Branching on symmetry in a 2-RDM bound: 7 electrons in 7 orbitals of the radical C=C1[CH]C1

The radical C₄H₅ (SMILES C=C1[CH]C1, with its heavy atoms numbered from the left). Bond lengths in Å: C1–C2 1.34; C2–C3 1.36; C1–H5, C1–H6 1.08. We keep 7 electrons in 7 atom-centred combinations of ROHF/6-31G* orbitals of the doublet, and freeze the other 22. They are 1 = sp(C1→H5), 2 = s(H5), 3 = sp(C1→H6), 4 = s(H6), 5 = p(C1), 6 = p(C2), 7 = p(C3).

H = Σ h_pq E_pq + ½ Σ (pq|rs)(E_pq E_rs − δ_qr E_ps), where E_pq = a_p†a_q + b_p†b_q, and a and b annihilate up and down electrons. Our bounds are for this finite model, defined by these rounded integrals, with h_pq = h_qp, (pq|rs) = (qp|rs) = (rs|pq) and all others zero. Repulsion integrals under 3 were replaced by their mean field. All energies are in millihartree.
h11 = −3007, h22 = −2238, h33 = −3002, h44 = −2222, h55 = −2738, h66 = −2094, h77 = −1532, h12 = −407, h13 = −91, h14 = −59, h23 = −55, h24 = −45, h34 = −405, h56 = −112, h57 = −15, h67 = −105
(11|11) = 816, (11|22) = 504, (11|33) = 647, (11|44) = 373, (11|55) = 595, (11|66) = 320, (11|77) = 188, (22|22) = 815, (22|33) = 373, (22|44) = 254, (22|55) = 372, (22|66) = 233, (22|77) = 162, (33|33) = 817, (33|44) = 505, (33|55) = 596, (33|66) = 320, (33|77) = 183, (44|44) = 816, (44|55) = 372, (44|66) = 232, (44|77) = 147, (55|55) = 584, (55|66) = 336, (55|77) = 192, (66|66) = 641, (66|77) = 324, (77|77) = 562
(12|12) = 14, (13|13) = 62, (14|14) = 8, (15|15) = 63, (23|23) = 8, (25|25) = 5, (34|34) = 14, (35|35) = 64, (45|45) = 5, (56|56) = 7, (67|67) = 5
(11|12) = 3, (11|13) = 20, (11|14) = 28, (11|23) = 6, (11|24) = −5, (11|34) = −23, (11|56) = −16, (11|57) = 13, (11|67) = −8, (22|12) = 23, (22|13) = 16, (22|14) = 17, (22|23) = −26, (22|24) = −6, (22|34) = −9, (22|56) = −5, (22|57) = 5, (22|67) = −3, (33|12) = −24, (33|13) = 20, (33|14) = 6, (33|23) = 28, (33|24) = −5, (33|34) = 3, (33|56) = −16, (33|57) = 12, (33|67) = −9, (44|12) = −9, (44|13) = 16, (44|14) = −26, (44|23) = 17, (44|24) = −6, (44|34) = 23, (44|56) = −5, (44|57) = 4, (44|67) = −5, (55|12) = −11, (55|13) = 5, (55|14) = 14, (55|23) = 14, (55|24) = −4, (55|34) = −11, (55|56) = −7, (55|57) = 10, (55|67) = −9, (66|12) = −6, (66|13) = −29, (66|14) = 9, (66|23) = 9, (66|34) = −6, (66|56) = −14, (66|67) = −7, (77|13) = −13, (77|14) = 4, (77|34) = −3, (77|56) = −8, (77|57) = 7
(12|13) = 5, (12|23) = −4, (13|14) = −7, (13|23) = −7, (13|34) = 5, (13|56) = −6, (14|34) = −4, (15|16) = −6, (15|17) = 3, (15|25) = 3, (15|35) = 29, (15|36) = −6, (15|45) = 3, (16|35) = −6, (25|35) = 3, (35|36) = −6, (35|45) = 3

We want a narrow window on the energy E of the lowest doublet. Does symmetry help more than further positivity conditions? The variational 2-RDM (two-electron reduced density matrix) lower bound, or bootstrap, is a semidefinite program. Its unknowns are the one- and two-body moments (expectation values), and it minimizes ⟨H⟩ under conditions that the true state meets. The moments that it finds, the minimizer, need not be those of any state. They can be taken real, and averaged over spin rotations and the changes of orbitals' signs that leave H unchanged. For an open shell, averaging over rotations makes the program smaller but the bound weaker. We start with the sum rules ⟨N⟩ = 7, ⟨E_pq N⟩ = 7⟨E_pq⟩ and ⟨S²⟩ = ¾, and with ⟨O†O⟩ ≥ 0 for every O that removes two electrons (the P condition), adds two (Q) or moves one (G). Our plan from the start is to branch on a symmetry. In the first step we compare that with some cheap conditions, and then we set a target for the gap. At each later step we try further conditions, going on to larger ones, up to a limit, if none gains much. We shortlist them by their results, and from that list keep the cheapest that meets the target, or else the cheapest that gains at least nine tenths as much as the best.

For orbital 1, say, n1 = E11, q1 = n1 − 1, S1 is its spin, and s1 projects on single occupation. A configuration lists the number of electrons in each orbital. The upper bound comes from a trial state, here the lowest doublet eigenvector, at −11479.525. Its main configurations, with their weights rounded down, are 1111111 20.2%, 1120111 9.4%, 2011111 9.4%, 0211111 5.2%, 1102111 5.2%, 1111201 4.0%. Numbers are computed in floating point unless they are called proved. Proved bounds are rounded outwards. Unproved energies and gains can be off by 1 in their last digit, as we round them so that they add up. Working uses the printed numbers, an expectation value given without working uses the unrounded moments, and a 0 may be a small number rounded.

Step 1. P, Q and G give −11490.202, which leaves a gap of 10.677. We show a few of the moments, rounded, in units of 10⁻⁴. We mostly pick ones that differ a lot from the trial state's, or that a test below depends on.
moment | meaning | trial state | minimizer
q5q7 | excess electrons in p(C1) times excess electrons in p(C3) | −401 | −451
S1·S5 | spin correlation of sp(C1→H5) and p(C1) | 187 | 283
S2·S7 | spin correlation of s(H5) and p(C3) | −56 | −3
S3·S5 | spin correlation of sp(C1→H6) and p(C1) | 193 | 283
S6·S7 | spin correlation of p(C2) and p(C3) | −2339 | −2620
E31 | an electron from sp(C1→H5) to sp(C1→H6) | −47 | −50
E76 | an electron from p(C2) to p(C3) | 5469 | 5600
Against the trial state, the minimizer changes the terms of H that move no electrons by −12.32. Among the others, it saves most on moving an electron from p(C2) to p(C3) (−3.74), then an electron from sp(C1→H5) to sp(C1→H6) (−2.37).

To find the numbered tests, we scan thousands of simple inequalities at the minimizer, and pick a few that it breaks, favouring short ones with a large estimated gain. For contrast, we sometimes add one that it meets.

(1) An odd number of electrons in p(C1), p(C2) and p(C3) leaves a net spin. With Y = q5 + q6 + q7 and T = S5 + S6 + S7, Y + 2Tz is odd, so its square is at least 1, and averaging over rotations gives 3Y² + 4T² ≥ 3.
⟨Y²⟩ = ⟨3 − s5 − s6 − s7 + 2 q5q6 + 2 q5q7 + 2 q6q7⟩ = 30000 − 7419 − 6634 − 8274 + 2(−2105) + 2(−451) + 2(−1272) = 17
⟨T²⟩ = ⟨¾ s5 + ¾ s6 + ¾ s7 + 2 S5·S6 + 2 S5·S7 + 2 S6·S7⟩ = ¾(7419) + ¾(6634) + ¾(8274) + 2(−3617) + 2(1439) + 2(−2620) ≈ 7149
⟨3Y² + 4T² − 3⟩ = 3(17) + 4(7149) − 30000 = −1353, which is impossible. The trial state gives 106.

Erdahl's T1 condition is ⟨O†O + OO†⟩ ≥ 0 for any sum O of products of three annihilators. The three-body terms cancel. T2 is like T1, but for products of a creator followed by two annihilators. Braces limit O to some orbitals. Three sets in braces give the orbitals for each of O's three factors. We can ask that a few orbitals have a positive reduced density matrix, with only the electron numbers and spins that the other orbitals can complete. Its higher moments are new unknowns, shared with any other condition on those orbitals.
A condition's cost is its number of Lagrange multipliers: one for an equation or inequality, and r(r + 1)/2 for each spin block with r rows, which makes 3724 for P, Q and G. Its least eigenvalue is that of its matrix at the current minimizer, in the moments' units, with a row for each distinct product of operators. Its gain is the rise in the bound when we add it and solve again. A density matrix has a row for each allowed state. Higher moments are chosen to make the least eigenvalue as large as possible, even where kept conditions share them.
To search for good orbitals for a type of condition, we estimate the gains of many choices, solve with up to three of the most promising, and list the best. Other candidates may just take the orbitals of a numbered test. In all we solve with 13 conditions, and list 5.
condition | cost | least eigenvalue | gain
(1) for every choice of orbitals | 35 | – | 0.676
T2 on {1,2} | 39 | 3.2 | 0.000
density matrix of {5,6,7} | 105 | −8.3 | 2.071
T1 on {4,5,6,7} | 220 | −67 | 1.877
T1 on {3,5}{2,4,6}{3,5,7} | 345 | −58 | 2.778

Now consider symmetry. Every term of H changes the number of electrons in {5,6,7} by an even amount, so an eigenstate can be taken to have a definite parity there, which is that of the number of singly occupied orbitals.
{5,6,7} is odd in the trial state, which requires four inequalities. The minimizer does worst on 1 − s5 + s6 − s7 ≥ 0, with ⟨1 − s5 + s6 − s7⟩ = 10000 − 7419 + 6634 − 8274 = 941, which passes this test.

We can add the density matrix of such a set with both parities, or branch: solve once with only its even states and once with only its odd ones, and take the lower of the two bounds.
orbitals | both parities | even | odd | gain
{5,6,7} | −11488.131 | −11203.301 | −11488.083 | 2.119
As planned, we branch on {5,6,7}, which gains less than the best of the conditions above, even though we put a low cap on their cost. The density matrix with both parities already gives 2.071 of that gain. Adding all of T1 instead would gain 8.555 at a cost of 6958. The even branch is already above the trial state, so only the odd one needs more work, and its gap is 8.558. We set a target of 1.5. From now on, a density matrix keeps only the states that can occur in that branch.

Step 2.
moment | meaning | trial state | minimizer
S1·S2 | spin correlation of sp(C1→H5) and s(H5) | −4315 | −4391
S1·S5 | spin correlation of sp(C1→H5) and p(C1) | 187 | 290
S2·S5 | spin correlation of s(H5) and p(C1) | −200 | −311
S4·S5 | spin correlation of s(H6) and p(C1) | −207 | −315
E76 | an electron from p(C2) to p(C3) | 5469 | 5607

The negative eigenvalues of the whole T1 matrix, over spin orbitals, add up to −2086 in those units, with most weight on products of the orbitals 345 (7%), 125 (7%), 346 (6%) and 126 (5%). Those of T2 add up to −9367, led by 5†34 (2%), 5†12 (2%), 6†34 (2%) and 6†12 (2%).

(2) An odd number of electrons in p(C1) leaves a net spin. With Y = q5 and T = 2 S1 + 2 S2 + S5, Y + 2Tz is odd, so 3Y² + 4T² ≥ 3.
⟨Y²⟩ = ⟨1 − s5⟩ = 10000 − 7399 = 2601
⟨T²⟩ = ⟨3 s1 + 3 s2 + ¾ s5 + 8 S1·S2 + 4 S1·S5 + 4 S2·S5⟩ = 3(5859) + 3(5858) + ¾(7399) + 8(−4391) + 4(290) + 4(−311) ≈ 5488
⟨3Y² + 4T² − 3⟩ = 3(2601) + 4(5488) − 30000 = −245, which is impossible. The trial state gives 327.

(3) This tests the amplitude for moving an electron from s(H5) to s(H6) with the T2 operators u = E51a2, v = E52a1 and w = E54a1, writing (u,v) for ⟨u†v + vu†⟩.
(u,u) = ⟨½ + ½ q1q2 − ½ q1q5 − ½ q2q5 − 2 S1·S5⟩ = 2351
(v,v) = ⟨½ + ½ q1q2 − ½ q1q5 − ½ q2q5 − 2 S2·S5⟩ = 3554
(w,w) = ⟨½ + ½ q1q4 − ½ q1q5 − ½ q4q5 − 2 S4·S5⟩ = 5671
(u,v) = ⟨−¼ − ¼ q1q2 + ¼ q1q5 + ¼ q2q5 − S1·S2 + S1·S5 + S2·S5⟩ = 2905
(u,w) = ⟨½ E12E41 − ½ E52E45⟩ = −295
(v,w) = ⟨½ E42 + ½ E42q1 + E52E45⟩ = 547
For O = 10u − 8v + w, (O,O) = 100(2351) + 64(3554) + 5671 − 160(2905) + 20(−295) − 16(547) = −11225, which is impossible. The trial state gives 8345. Mixing in 11225/19570 ≈ 57% of the trial state would repair it, so alone it can close at most that much of the gap.

Doublet or quartet limits O to that spin.
We solve with 16 conditions, and list 10.
condition | cost | least eigenvalue | gain
(3) alone | 1 | – | 0.169
T2 on {5}†{1}{2,4} | 13 | −25 | 0.807
quartet T2 on {3,4,5} | 45 | −13 | 0.346
T1 on {5}{1,4}{1,2,3} | 81 | −41 | 2.517
density matrix of {3,4,5} | 105 | −1.5 | 0.729
(2) for every choice of orbitals | 105 | – | 0.087
density matrix of {1,2,5} | 105 | −1.4 | 0.673
quartet T2 on {3,5}†{1,3,4,5}{2,3,4,5} | 210 | −21 | 1.110
density matrices of {1,2,5}, {2,3,4} and {3,4,5} | 315 | −1.5 | 1.738
T1 on {3,5}{2,4,6}{3,5,7} | 345 | −43 | 1.639
We keep T1 on {5}{1,4}{1,2,3}, and the gap falls to 6.041.

Step 3.
moment | meaning | trial state | minimizer
S2·S6 | spin correlation of s(H5) and p(C2) | 117 | 198
S3·S5 | spin correlation of sp(C1→H6) and p(C1) | 193 | 278
S4·S5 | spin correlation of s(H6) and p(C1) | −207 | −301
E31 | an electron from sp(C1→H5) to sp(C1→H6) | −47 | −26
E76 | an electron from p(C2) to p(C3) | 5469 | 5548

The negative eigenvalues of T1 add up to −1997, led by 567 (5%), 126 (4%), 347 (4%) and 125 (4%). Those of T2 add up to −9027, led by 5†34 (2%), 5†12 (2%), 6†12 (2%) and 6†34 (2%).

(4) Let T = S1 + S2, the spin of sp(C1→H5) and s(H5), and R = S − T. They must couple to spin ½, so T·S = ½(S² + T² − R²) is 0 if T² = 0, and otherwise has these ranges: T² = ¾, −¼ to ¾; T² = 2, −½ to 1. So T² + 3 T·S ≥ 0.
⟨T²⟩ = ⟨¾ s1 + ¾ s2 + 2 S1·S2⟩ = ¾(5811) + ¾(5818) + 2(−4345) ≈ 32
⟨T·R⟩ = ⟨S1·S3 + S1·S4 + S1·S5 + S1·S6 + S1·S7 + S2·S3 + S2·S4 + S2·S5 + S2·S6 + S2·S7⟩ = 86 + (−98) + 264 + (−197) + 44 + (−98) + 86 + (−285) + 198 + (−34) = −34
With T·S = T² + T·R, ⟨T² + 3 T·S⟩ = ⟨4 T² + 3 T·R⟩ = 4(32) + 3(−34) = 26, so it holds. The trial state gives 59.

T2′ extends T2 by letting each of its two squares add its own single annihilators, on any of the same orbitals, to O.
We solve with 32 conditions, and list 12.
condition | cost | least eigenvalue | gain
T2 on {1,2} | 39 | 8.6 | 0.000
quartet T2 on {2,4}†{1,3,4}{2,3,4} | 78 | −7.8 | 0.080
density matrix of {3,4,5} | 105 | −1.4 | 0.135
quartet T2 on {1,2,3,4} | 300 | −12 | 0.271
density matrices of {1,2,5}, {2,3,4} and {3,4,5} | 315 | −1.4 | 0.492
T1 on {5}{1,3,6,7}{1,4,5,6} | 345 | −20 | 0.540
T2′ on {2,3,4}†{5,6,7}{5,6,7} | 825 | −37 | 0.490
T1 on {1,2,3,4,5} | 875 | −18 | 1.115
density matrix of {1,3,4,5} | 925 | −0.49 | 1.160
quartet T2 on {1,2,3,4,5} | 1275 | −18 | 1.136
quartet T2 on {1,2,3,4,5,6}†{1,3,4,6}{2,3,4,6} | 1830 | −21 | 1.505
T1 on {1,5,7}{2,4,6}{1,3,5,6} | 1953 | −41 | 1.718
We keep T1 on {1,5,7}{2,4,6}{1,3,5,6}, and the gap falls to 4.323.

Step 4.
moment | meaning | trial state | minimizer
S3·S4 | spin correlation of sp(C1→H6) and s(H6) | −4315 | −4341
S3·S5 | spin correlation of sp(C1→H6) and p(C1) | 193 | 275
S4·S5 | spin correlation of s(H6) and p(C1) | −207 | −298
S4·S6 | spin correlation of s(H6) and p(C2) | 116 | 179
E76 | an electron from p(C2) to p(C3) | 5469 | 5540
Against the trial state, the minimizer changes the terms of H that move no electrons by −4.38. Among the others, it saves most on moving an electron from p(C2) to p(C3) (−2.02), then a pair from sp(C1→H5) to sp(C1→H6) (−0.61).

The negative eigenvalues of T1 add up to −1058, led by 346 (7%), 125 (5%), 345 (4%) and 567 (3%). Those of T2 add up to −4854, led by 5†34 (2%), 5†12 (2%), 6†34 (2%) and 6†12 (2%).

(5) This tests the amplitude for moving two electrons from s(H6) and p(C2) to sp(C1→H6) and p(C3) with the T2 operators u = E64a3, v = E63a4, w = E74a4 and x = E15a4.
(u,u) = ⟨½ + ½ q3q4 − ½ q3q6 − ½ q4q6 − 2 S4·S6⟩ = 2557
(v,v) = ⟨½ + ½ q3q4 − ½ q3q6 − ½ q4q6 − 2 S3·S6⟩ = 3230
(w,w) = ⟨½ − ½ s4 − ½ q4q7⟩ = 2135
(x,x) = ⟨½ − ½ q1q4 − ½ q1q5 + ½ q4q5 − 2 S1·S5⟩ = 4664
(u,v) = ⟨−¼ − ¼ q3q4 + ¼ q3q6 + ¼ q4q6 − S3·S4 + S3·S6 + S4·S6⟩ = 2905
(u,w) = ⟨−½ E34E76 − ½ E74E36⟩ = −1426
(u,x) = ⟨−½ E51E63⟩ = −84
(v,w) = ⟨½ E74E36⟩ = −1393
(v,x) = ⟨E51E63⟩ = 168
(w,x) = ⟨½ E51E74⟩ = 5
For O = 20u − 17v + 2w + x, (O,O) = 400(2557) + 289(3230) + 4(2135) + 4664 − 680(2905) + 80(−1426) + 40(−84) − 68(−1393) − 34(168) + 4(5) = −34334, which is impossible. The trial state gives 22098. So alone it can close at most 34334/56432 ≈ 61% of the gap.

A triangle inequality says that the probabilities of an occupation pattern on three spin orbitals and of its opposite have a nonnegative sum.
We solve with 9 conditions, and list 7.
condition | cost | least eigenvalue | gain
(5) alone | 1 | – | 0.103
T2 on {1,6,7}†{3,4}{4,5} | 276 | −19 | 0.117
T1 on {1,3}{1,3,4}{2,3,4,6,7} | 583 | −22 | 0.364
all triangle inequalities | 728 | 1.3 | 0.000
density matrices of {1,2,3,4} and {2,3,4,5} | 1408 | −0.96 | 1.691
quartet T2 on {1,2,3,4,5,6}†{1,3,4,5}{2,3,4,5} | 1830 | −16 | 0.648
quartet T2 on {1,2,3,4,5,6}†{1,3,4,6}{2,3,4,6} | 1830 | −13 | 0.554
We keep the density matrices of {1,2,3,4} and {2,3,4,5}, and the gap falls to 2.632.

Step 5.
moment | meaning | trial state | minimizer
S1·S6 | spin correlation of sp(C1→H5) and p(C2) | −125 | −201
S2·S5 | spin correlation of s(H5) and p(C1) | −200 | −284
S2·S6 | spin correlation of s(H5) and p(C2) | 117 | 187
E31 | an electron from sp(C1→H5) to sp(C1→H6) | −47 | −27
E76 | an electron from p(C2) to p(C3) | 5469 | 5529

The negative eigenvalues of T1 add up to −849, led by 346 (7%), 125 (6%), 345 (5%) and 126 (5%). Those of T2 add up to −3830, led by 5†12 (2%), 6†12 (2%), 7†56 (2%) and 6†34 (2%).

We solve with 9 conditions, and list 4.
condition | cost | least eigenvalue | gain
T1 on {1,2,5,6,7} | 875 | −21 | 0.198
density matrix of {1,2,3,5} | 925 | −0.18 | 0.907
quartet T2 on {1,2,3,4,5,6}†{1,3,4,5}{2,3,4,5} | 1830 | −8.7 | 0.328
T1 on {5,6,7}{3,5,6,7}{1,2,4,5,7} | 2144 | −37 | 0.419
We keep the density matrix of {1,2,3,5}, and the gap falls to 1.725.

Step 6.
moment | meaning | trial state | minimizer
S1·S6 | spin correlation of sp(C1→H5) and p(C2) | −125 | −192
S2·S5 | spin correlation of s(H5) and p(C1) | −200 | −247
S2·S6 | spin correlation of s(H5) and p(C2) | 117 | 182
E31 | an electron from sp(C1→H5) to sp(C1→H6) | −47 | −45
E76 | an electron from p(C2) to p(C3) | 5469 | 5529

The negative eigenvalues of T1 add up to −800, led by 346 (7%), 345 (6%), 127 (5%) and 125 (5%). Those of T2 add up to −3495, led by 5†12 (2%), 5†34 (2%), 7†56 (2%) and 6†57 (2%).

We solve with 8 conditions, and list 5.
condition | cost | least eigenvalue | gain
quartet T2 on {5,6,7}†{1,3,4}{2,3,4} | 171 | −11 | 0.052
density matrix of {2,5,6,7} | 252 | −0.49 | 0.351
T1 on {1,3,4}{5,6,7}{5,6,7} | 423 | −28 | 0.222
all triangle inequalities | 728 | 1.5 | 0.000
T1 on {5,6,7}{3,5,6,7}{1,2,4,5,7} | 2144 | −31 | 0.364
We keep the density matrix of {2,5,6,7}, and the gap falls to 1.374.

That meets the target. Without branching, the same additions and the density matrix of {5,6,7} with both parities would leave 1.550. For comparison, the odd branch would leave 1.975 with all of T1 at a cost of 6958, or 0.148 with all of T2′ at a cost of 74781.

For the member of the multiplet with Sz = S, which S₊ annihilates, instead of the average over rotations, P, Q and G alone would cost 10675 and leave an energy gap of 5.526.

For the conditions that we kept, the Lagrange multipliers write H as a constant plus terms with nonnegative expectation values (a sum-of-squares certificate, too long to print). Rounding them and the trial state, checking in exact arithmetic and rounding the result outwards proves that the even branch is at least −11203.301, and that −11480.900 ≤ E ≤ −11479.524.
Evaluating the certificate in the trial state shows where the remaining gap is, rounded so as to add up: 0.078 in P, 0.104 in Q, 0.563 in G, 0.003 in the density matrix of {5,6,7}, 0.005 in T1 on {5}{1,4}{1,2,3}, 0.151 in T1 on {1,5,7}{2,4,6}{1,3,5,6}, 0.100 in the density matrices of {1,2,3,4} and {2,3,4,5}, 0.046 in the density matrix of {1,2,3,5} and 0.324 in the density matrix of {2,5,6,7}.